Quenched free energy of a disordered mixture of dimers and trimers on a chain

Rods of two and three sites cover part of an infinite chain without overlapping. A step adds a site, with weight u if a dimer starts there, v if a trimer does, or w if it is empty. Steps are independently of type A with (u, v) = (1, 5) or B with (u, v) = (5, 1), with probabilities 2/3 and 1/3, and w = 1 throughout. Bound γ = lim ⟨ln Z⟩/N = −βf per step.

Bounds are rounded outwards (lower ones down, upper ones up), and the gaps between them come from the printed numbers.

The state is how many further sites are already covered, 0, 1 or 2. From the old state (row) to the new (column), the transfer matrices are A = [1 1 5; 1 0 0; 0 1 0] and B = [1 5 1; 1 0 0; 0 1 0].

By Jensen, averaging Z itself bounds γ from above: (2/3)A + (1/3)B = [3 7 11; 3 0 0; 0 3 0]/3 has the characteristic polynomial 3λ³ − 3λ² − 7λ − 11 and top eigenvalue 2.5109, so γ ≤ 0.9207. Multiplying each type's matrix by some c > 0 only adds ⟨ln c⟩ to γ, but can improve this annealed bound (Morita). Annealing shifts the types' frequencies to 0.620 and 0.380, and c = (6, 5) counters that. It gives [17 37 65; 17 0 0; 0 17 0]/3, with eigenvalue 14.1124, and subtracting (2/3) ln 6 + (1/3) ln 5 leaves γ ≤ 0.9161. Such weights on runs of 2, 3 and 4 steps give 0.91600, 0.915847 and 0.915813. From below, ln Z is convex in the entries' logarithms, so each entry may be replaced by its geometric mean: [1 1.710 2.924; 1 0 0; 0 1 0] has eigenvalue 2.2979, and γ ≥ 0.8319.

End the product of matrices with the column e = (3, 1, 1), which doesn't change γ. A step M after the k steps W multiplies Z by a weighted mean of the ratios of WMe's components to We's, whatever came earlier. So the mean logarithms of the least and greatest ratio bound γ.
k = 0: Ae = (9, 3, 1): 1 to 3; Be = (9, 3, 1): 1 to 3. So ln 1 ≤ γ ≤ ln 3, or 0.000 ≤ γ ≤ 1.099.
k = 1: AAe = (17, 9, 3): 17/9 to 3; ABe = (17, 9, 3): 17/9 to 3; BAe = (25, 9, 3): 25/9 to 3; BBe = (25, 9, 3): 25/9 to 3. So (2/3) ln(17/9) + (1/3) ln(25/9) ≤ γ ≤ ln 3, or 0.764 ≤ γ ≤ 1.099.
k = 2: AAAe = (41, 17, 9): 17/9 to 3; AABe = (41, 17, 9): 17/9 to 3; ABAe = (49, 25, 9): 25/9 to 3; ABBe = (49, 25, 9): 25/9 to 3; BAAe = (65, 17, 9): 17/9 to 3; BABe = (65, 17, 9): 17/9 to 3; BBAe = (73, 25, 9): 25/9 to 3; BBBe = (73, 25, 9): 25/9 to 3. So 0.764 ≤ γ ≤ 1.099.
k = 3: AAAAe = (103, 41, 17): 17/9 to 103/41; AAABe = (103, 41, 17): 17/9 to 103/41; AABAe = (119, 49, 25): 25/9 to 119/41; AABBe = (119, 49, 25): 25/9 to 119/41; ABAAe = (127, 65, 17): 17/9 to 13/5; ABABe = (127, 65, 17): 17/9 to 13/5; ABBAe = (143, 73, 25): 25/9 to 73/25; ABBBe = (143, 73, 25): 25/9 to 73/25; BAAAe = (135, 41, 17): 17/9 to 41/17; BAABe = (135, 41, 17): 17/9 to 41/17; BABAe = (183, 49, 25): 25/9 to 49/17; BABBe = (183, 49, 25): 25/9 to 49/17; BBAAe = (159, 65, 17): 17/9 to 13/5; BBABe = (159, 65, 17): 17/9 to 13/5; BBBAe = (207, 73, 25): 25/9 to 73/25; BBBBe = (207, 73, 25): 25/9 to 73/25. So 0.764 ≤ γ ≤ 0.972.

Gaps are relative to the plain annealed bound's excess over the last row's midpoint, 0.0049.
k | sequences | γ ≥ | γ ≤ | gap | time
3 | 16 | 0.764 | 0.972 | 4245% | <0.01 s
4 | 32 | 0.888 | 0.972 | 1714% | <0.01 s
5 | 64 | 0.888 | 0.946 | 1184% | <0.01 s
6 | 128 | 0.892 | 0.928 | 735% | <0.01 s
7 | 256 | 0.910 | 0.927 | 347% | <0.01 s
8 | 512 | 0.910 | 0.921 | 224% | <0.01 s
10 | 2,048 | 0.9146 | 0.9178 | 65% | 0.02 s
12 | 8,192 | 0.9152 | 0.9163 | 22% | 0.05 s
14 | 32,768 | 0.91562 | 0.91595 | 6.7% | 0.2 s
16 | 131,072 | 0.915759 | 0.915859 | 2.0% | 0.7 s
18 | 524,288 | 0.915785 | 0.915818 | 0.67% | 3 s

The periodic chain ABA = [12 3 10; 6 2 5; 1 1 5] grows at 0.9040 per step, below γ. Long pure stretches, with eigenvalues 2.3403 and 2.8662, give 0.9178, above γ.